A one-particle bond with moving nuclei: masses 12, 12 and 1 and charges 2/3, 2/3 and −1

In the 3D continuum (ħ = 1), three particles with masses 12, 12 and 1 and charges 2/3, 2/3 and −1 have
H = p₁²/24 + p₂²/24 + p₃²/2 + 4/(9r₁₂) − 2/(3r₁₃) − 2/(3r₂₃).
E is the bottom of the spectrum at zero total momentum, with no exchange symmetry imposed.

Final and intermediate bounds are rounded outwards (lower ones down, upper ones up) unless uncertified, with their coefficients and those of P rounded in the safe direction. Gaps come from the printed bounds.

1. Trial states. Any state's mean energy bounds E from above. With R = r₁₂, take ψ² = Rⁿ exp(−r₁₃ − r₂₃ − (b − 1)R). Integrating out particle 3 leaves R the weight (3 + 3R + R²)Rⁿ⁺²e^(−bR), and a factor 1/r₁₃ replaces the bracket by 3 + 3R. Below, the integrals are in units of n!/bⁿ⁺¹. By parts, ψ = e^(−F) has ⟨pᵢ²⟩ = ⟨∇ᵢ²F⟩/2. With ⟨1/r₂₃⟩ = ⟨1/r₁₃⟩, that gives ⟨p₃²⟩ = ⟨1/r₁₃⟩ and ⟨p₁²⟩ = ⟨p₂²⟩ = ⟨2/r₁₃ + 2(b − 1)/R − n/R²⟩/4. The kinetic energy is T = (13/24)⟨1/r₁₃⟩ + (2(b − 1)⟨1/R⟩ − n⟨1/R²⟩)/48, and the net attraction is V = (4/3)⟨1/r₁₃⟩ − (4/9)⟨1/R⟩. The best dilation gives −V²/(4T). A scan up to n = 24 suggests the last of these:
n = 0, b = 1.35: the norm is 6/1.35² + 18/1.35³ + 24/1.35⁴ ≈ 17.8337765, and ⟨1/r₁₃⟩ ≈ (6/1.35² + 18/1.35³)/17.8337765 ≈ 0.5948341 and ⟨1/R⟩ ≈ (3/1.35 + 6/1.35² + 6/1.35³)/17.8337765 ≈ 0.4459547.
So T ≤ 0.32871, V ≥ 0.59491 and E ≤ −0.59491²/(4·0.32871) ≤ −0.2691.
n = 1, b = 1.8: the norm is 18/1.8² + 72/1.8³ + 120/1.8⁴ ≈ 29.33242, and ⟨1/r₁₃⟩ ≈ (18/1.8² + 72/1.8³)/29.33242 ≈ 0.610288, ⟨1/R⟩ ≈ (6/1.8 + 18/1.8² + 24/1.8³)/29.33242 ≈ 0.443336 and ⟨1/R²⟩ ≈ (3 + 6/1.8 + 6/1.8²)/29.33242 ≈ 0.279049.
So T ≤ 0.33954, V ≥ 0.61667 and E ≤ −0.61667²/(4·0.33954) ≤ −0.2799.
n = 4, b = 3.1: the norm is 90/3.1² + 630/3.1³ + 1680/3.1⁴ ≈ 48.7038, and ⟨1/r₁₃⟩ ≈ (90/3.1² + 630/3.1³)/48.7038 ≈ 0.62649, ⟨1/R⟩ ≈ (15/3.1 + 90/3.1² + 210/3.1³)/48.7038 ≈ 0.43637 and ⟨1/R²⟩ ≈ (3 + 15/3.1 + 30/3.1²)/48.7038 ≈ 0.22504.
So T ≤ 0.35878, V ≥ 0.64137 and E ≤ −0.64137²/(4·0.35878) ≤ −0.2866.

2. Fixed nuclei, from below. Dropping p₁² and p₂² can only lower E (Brattsev and Epstein). With r₁ and r₂ for r₁₃ and r₂₃, in units of length 3/2, and since 2/3 > 0.666, E is at least 4/9 times the least value of ε + 0.666/R, where ε is the lowest level of h = −∇²/2 − 1/r₁ − 1/r₂ with centres R apart. Put ξ = (r₁ + r₂)/R, η = (r₂ − r₁)/R, x = η² and ψ = (ξ + c)^σ·e^(−pξ)P(x), with σ = 2R/(2p) − 1. Then hψ/ψ + 2p²/R² = (GP/P − f)/(2r₁r₂), where y = 1/(ξ + c),
f = σ[2pc + σ + 1 − 2(p(c² − 1) + cσ)y + (σ − 1)(c² − 1)y²] and GP = (1 − x)(p²P − 2P′ − 4xP″) + 4xP′.
By Barta's inequality, P > 0 and GP ≥ P·max f prove that h is at least −2p²/R². P comes from the power series, and a polynomial is nonnegative on [0, 1] if its coefficients' running sums are.
R = 1.1, p = 0.928: σ = 2.2/1.856 − 1 ≈ 0.18534, and c = 0.92 gives f ≤ 0.5362 − 0.0103y + 0.0232y² ≤ 0.5372 for 0 < y ≤ 1/1.92. P = 1 + 0.16x has GP − 0.5372P = 0.003984 + 0.15065344x − 0.13778944x² ≥ 0. So R²ε ≥ −1.722368.
R = 1.7, p = 1.31: σ = 3.4/2.62 − 1 ≈ 0.29771, and c = 0.9 gives f ≤ 1.089 − 0.011y + 0.040y² ≤ 1.095 for 0 < y ≤ 1/1.9. P = 1 + 0.3105x + 0.0283x² has GP − 1.095P = 0.0001 + 0.00015155x + 0.05072808x² − 0.04856563x³ ≥ 0. So R²ε ≥ −3.4322.
R = 3.5, p = 2.3: σ = 7/4.6 − 1 ≈ 0.52174, and c = 0.9 gives f ≤ 2.954 − 0.033y + 0.048y² ≤ 2.954 for 0 < y ≤ 1/1.9. P = 1 + 1.16x + 0.36x² has GP − 2.954P = 0.016 + 0.05976x + 1.90456x² − 1.9044x³ ≥ 0. So R²ε ≥ −10.58.

3. Between those distances. R²ε is concave, since in units of R the operator R²h is linear in R. So it lies above its chords, and for U = ε + 0.666/R:
R ≤ 0.58: the united atom gives R²ε ≥ −2R², and U ≥ −0.852.
0.58 to 1.1: R²ε ≥ 0.498 − 2.019R, so U ≥ 0.498/R² − 1.353/R ≥ −0.919, with the minimum at R ≈ 0.736.
1.1 to 1.7: R²ε ≥ 1.412 − 2.850R, so U ≥ 1.412/R² − 2.184/R ≥ −0.845, with the minimum at R ≈ 1.29.
1.7 to 3.5: R²ε ≥ 3.318 − 3.971R, so U ≥ 3.318/R² − 3.305/R ≥ −0.824, with the minimum at R ≈ 2.01.
R ≥ 3.5: ε rises with R (Lieb and Simon), so U ≥ −10.58/3.5² ≥ −0.864.
So E ≥ −(4/9)·0.919 = −919/2250 ≥ −0.4085.

Result: −0.4085 ≤ E ≤ −0.2866. The gap is 42.5% of the trial state's total binding, 0.2866. The continuum starts with the atom of particles 1 and 3, at −(12/13)·(2/3)²/2 = −8/39. So the system is bound by at least 0.0814, against 0.0639 from n = 0. The exact fixed-nucleus curve, which guided each R and p, would give −0.360 as the lower bound (uncertified).

Second case. Three particles with masses 12, 12 and 1 and charges 0.8, 0.8 and −1 have
H = p₁²/24 + p₂²/24 + p₃²/2 + 0.64/r₁₂ − 0.8/r₁₃ − 0.8/r₂₃.

1. Trial states. The kinetic energy is T = (13/24)⟨1/r₁₃⟩ + (2(b − 1)⟨1/R⟩ − n⟨1/R²⟩)/48, and the net attraction is V = 1.6⟨1/r₁₃⟩ − 0.64⟨1/R⟩. The best dilation gives −V²/(4T). A scan up to n = 24 suggests the last of these:
n = 0, b = 1.2: the norm is 6/1.2² + 18/1.2³ + 24/1.2⁴ ≈ 26.1574, and ⟨1/r₁₃⟩ ≈ (6/1.2² + 18/1.2³)/26.1574 ≈ 0.55752 and ⟨1/R⟩ ≈ (3/1.2 + 6/1.2² + 6/1.2³)/26.1574 ≈ 0.38761.
So T ≤ 0.30523, V ≥ 0.64396 and E ≤ −0.64396²/(4·0.30523) ≤ −0.3396.
n = 1, b = 1.7: the norm is 18/1.7² + 72/1.7³ + 120/1.7⁴ ≈ 35.2510, and ⟨1/r₁₃⟩ ≈ (18/1.7² + 72/1.7³)/35.2510 ≈ 0.59242, ⟨1/R⟩ ≈ (6/1.7 + 18/1.7² + 24/1.7³)/35.2510 ≈ 0.41539 and ⟨1/R²⟩ ≈ (3 + 6/1.7 + 6/1.7²)/35.2510 ≈ 0.24412.
So T ≤ 0.32793, V ≥ 0.68202 and E ≤ −0.68202²/(4·0.32793) ≤ −0.3546.
n = 5, b = 3.2: the norm is 126/3.2² + 1008/3.2³ + 3024/3.2⁴ ≈ 71.90552, and ⟨1/r₁₃⟩ ≈ (126/3.2² + 1008/3.2³)/71.90552 ≈ 0.598930, ⟨1/R⟩ ≈ (18/3.2 + 126/3.2² + 336/3.2³)/71.90552 ≈ 0.391953 and ⟨1/R²⟩ ≈ (3 + 18/3.2 + 42/3.2²)/71.90552 ≈ 0.176990.
So T ≤ 0.34192, V ≥ 0.70743 and E ≤ −0.70743²/(4·0.34192) ≤ −0.3659.

2. Fixed nuclei, from below. With r₁ and r₂ for r₁₃ and r₂₃, in units of length 5/4, E is at least 0.64 times the least value of ε + 0.8/R, where ε is the lowest level of h = −∇²/2 − 1/r₁ − 1/r₂ with centres R apart.
R = 1.2, p = 0.997: σ = 2.4/1.994 − 1 ≈ 0.20361, and c = 0.92 gives f ≤ 0.6186 − 0.0139y + 0.0250y² ≤ 0.6186 for 0 < y ≤ 1/1.92. P = 1 + 0.187x has GP − 0.6186P = 0.001409 + 0.198192483x − 0.185879683x² ≥ 0. So R²ε ≥ −1.988018.
R = 2.1, p = 1.55: σ = 4.2/3.1 − 1 ≈ 0.35484, and c = 0.9 gives f ≤ 1.471 − 0.017y + 0.044y² ≤ 1.475 for 0 < y ≤ 1/1.9. P = 1 + 0.46x + 0.06x² has GP − 1.475P = 0.0075 + 0.06415x + 0.1505x² − 0.14415x³ ≥ 0. So R²ε ≥ −4.805.
R = 5.3, p = 3.18: σ = 10.6/6.36 − 1 ≈ 0.66667, and c = 0.9 gives f ≤ 4.928 + 0.006y + 0.043y² ≤ 4.944 for 0 < y ≤ 1/1.9. P = 1 + 2.58x + 1.55x² + 0.43x³ has GP − 4.944P = 0.0084 + 0.102072x + 0.021028x² + 4.608192x³ − 4.348332x⁴ ≥ 0. So R²ε ≥ −20.2248.

3. Between those distances. R²ε is concave, since in units of R the operator R²h is linear in R. So it lies above its chords, and for U = ε + 0.8/R:
R ≤ 0.64: the united atom gives R²ε ≥ −2R², and U ≥ −0.75.
0.64 to 1.2: R²ε ≥ 0.517 − 2.088R, so U ≥ 0.517/R² − 1.288/R ≥ −0.803, with the minimum at R ≈ 0.803.
1.2 to 2.1: R²ε ≥ 1.767 − 3.130R, so U ≥ 1.767/R² − 2.33/R ≥ −0.769, with the minimum at R ≈ 1.52.
2.1 to 5.3: R²ε ≥ 5.314 − 4.819R, so U ≥ 5.314/R² − 4.019/R ≥ −0.760, with the minimum at R ≈ 2.64.
R ≥ 5.3: ε rises with R (Lieb and Simon), so U ≥ −20.2248/5.3² = −0.72.
So E ≥ −0.64·0.803 ≥ −0.5140.

Result: −0.5140 ≤ E ≤ −0.3659. The gap is 40.5% of the trial state's total binding, 0.3659. The continuum starts with the atom of particles 1 and 3, at −(12/13)·0.8²/2 = −96/325. So the system is bound by at least 0.0705, against 0.0442 from n = 0. The exact fixed-nucleus curve would give −0.458 as the lower bound (uncertified).